Quantum bond vibrations in a C₁₂H₁₀²⁻ skeleton with one four-membered ring and one six-membered ring

In a Su–Schrieffer–Heeger model without Coulomb terms, 14 π electrons in all, each of spin ½, move on 12 carbon atoms, bonded along 1–2–3–4–5–6–7–8–9–10–7, 3–8, 6–11–12. The one-electron matrix h has −t on each of the 13 bonds, and each t is the coordinate of its own untruncated oscillator, with the potential (t − 1)²/κ and the quantum ω. In units of an unstrained bond's hopping, κ = 0.4 and ω = 0.2. Enclose the ground energy E, counted from the free oscillators' zero-point energy.

Bounds are rounded outwards (lower ones down, upper ones up), and both terms of a bond's energy are rounded so as to lower it. The tables' gaps come from the printed numbers.

At t = 1, det(x + h) = (x − 1)(x + 1)(x² − x − 1)(x² + x − 1)(x³ + x² − 4x − 1)(x³ − x² − 4x + 1). The occupied Hückel levels are −2.461, −1.700, −1.618, −1.000, −0.618, −0.239, 0.239, which before rounding give −14.792. A Lewis structure that doubles 1–2, 3–4, 5–6, 7–10, 8–9, at t = 1.4, gives E ≤ −5·2.4 = −12.

At any geometry the electrons' energy is at least −tr|X| + 2μ, with X = h − μ, and tr|X| ≤ tr(A + XA⁻¹X)/2 for every matrix A > 0. That is quadratic in the t's, so H lies above a set of softened harmonic oscillators. For μ = 0 and a diagonal A, each atom adds −A/2. A bond gains −ct², with c the mean of 1/A on its two atoms, and its ground energy is −c/(1 − κc) + (ω/2)(√(1 − κc) − 1).
A = 1.9, as in McClelland's bound, gives E ≥ −12·0.95 − 13(0.6667 + 0.0112) = −20.2127. Better, take A = 1.4 on the two atoms with one bond, 1.8 on the six atoms with two bonds and 2.2 on the four atoms with three bonds:
two bonds of type 1–2: c = 40/63, 1 − κc = 47/63, energy −0.8511 − 0.0137
two bonds of type 2–2: c = 5/9, 1 − κc = 7/9, energy −0.7143 − 0.0119
six bonds of type 2–3: c = 50/99, 1 − κc = 79/99, energy −0.633 − 0.0107
three bonds of type 3–3: c = 5/11, 1 − κc = 9/11, energy −0.5556 − 0.0096
So E ≥ −(2·1.4 + 6·1.8 + 4·2.2)/2 − 2·0.8648 − 2·0.7262 − 6·0.6437 − 3·0.5652 = −19.9398.

From above, relaxing the bonds to t = 1 + κp, with p the bond order, moves the levels to −2.96, −2.10, −1.98, −1.33, −0.87, −0.23, 0.23, at an elastic cost of 1.843. From the unrounded levels, that determinant gives E ≤ −16.623, and mixing in states with one phonon and one electron–hole pair gives E ≤ −16.680 (40 ms). The unrounded levels' HOMO–LUMO gap goes from 0.379 to 0.638. The tables give upper minus lower bound relative to the upper bound's gain over Hückel, here 1.888. The choice A = |X|, with μ at the Fermi level, makes the inequality exact at one geometry. At the relaxed one its diagonal is 1.27, 1.70, 1.93, 1.62, 1.62, 1.93, 1.80, 1.80, 1.46, 1.46, 1.70, 1.27. The first two rows are worked above, and each later bound is a separate certificate with a full matrix A.
A | E ≥ | gap
a number | −20.2127 | 187%
by number of bonds | −19.9398 | 173%
|X| with every t ≈ 1.23 | −18.924 | 119%
|X| at the relaxed geometry | −16.943 | 14%
optimized (20 ms) | −16.922 | 13%

At the relaxed geometry the comparison potential touches the true one and is convex, so for classical nuclei that geometry is the global minimum (to 10⁻⁶ in energy). The optimized A leaves frequencies of 0.58, 0.72, 0.72, 0.75, 0.75, 0.76, 0.79, 0.79, 0.81, 0.84, 0.88, 0.88, 0.91 times ω. Against the determinant it loses 0.299, 5.6% of that in the potential's minimum and 94.4% in zero-point energy, while the phonon admixture gains 0.057. Uncertified:
bonds | Hückel p | relaxed t | mean t in the lower bound
1–2, 11–12 | 0.88 | 1.36 | 1.35
2–3, 6–11 | 0.44 | 1.16 | 1.17
3–4, 5–6 | 0.60 | 1.24 | 1.23
3–8, 6–7 | 0.52 | 1.21 | 1.21
4–5 | 0.63 | 1.25 | 1.26
7–8 | 0.28 | 1.10 | 1.12
7–10, 8–9 | 0.58 | 1.24 | 1.22
9–10 | 0.42 | 1.17 | 1.19

one change | range of relaxed t | E ≥, relaxed A | E ≥, optimized A | E ≤ | gap
ω = 0.03 | as above | −16.672 | −16.671 | −16.633 | 2.1%
ω = 0.3 | as above | −17.103 | −17.060 | −16.704 | 19%
ω = 0.5 | as above | −17.423 | −17.318 | −16.747 | 29%
ω = 1 | as above | −18.221 | −17.902 | −16.828 | 53%
κ = 0.1 | 1.03 to 1.09 | −15.340 | −15.338 | −15.264 | 16%
κ = 0.2 | 1.05 to 1.18 | −15.880 | −15.872 | −15.736 | 14%
κ = 0.3 | 1.08 to 1.27 | −16.413 | −16.399 | −16.208 | 13%
κ = 1.2 | 1.24 to 2.12 | unstable | −21.058 | −20.469 | 10%
κ = 1.5 | 1.27 to 2.41 | unstable | −22.619 | −21.897 | 10%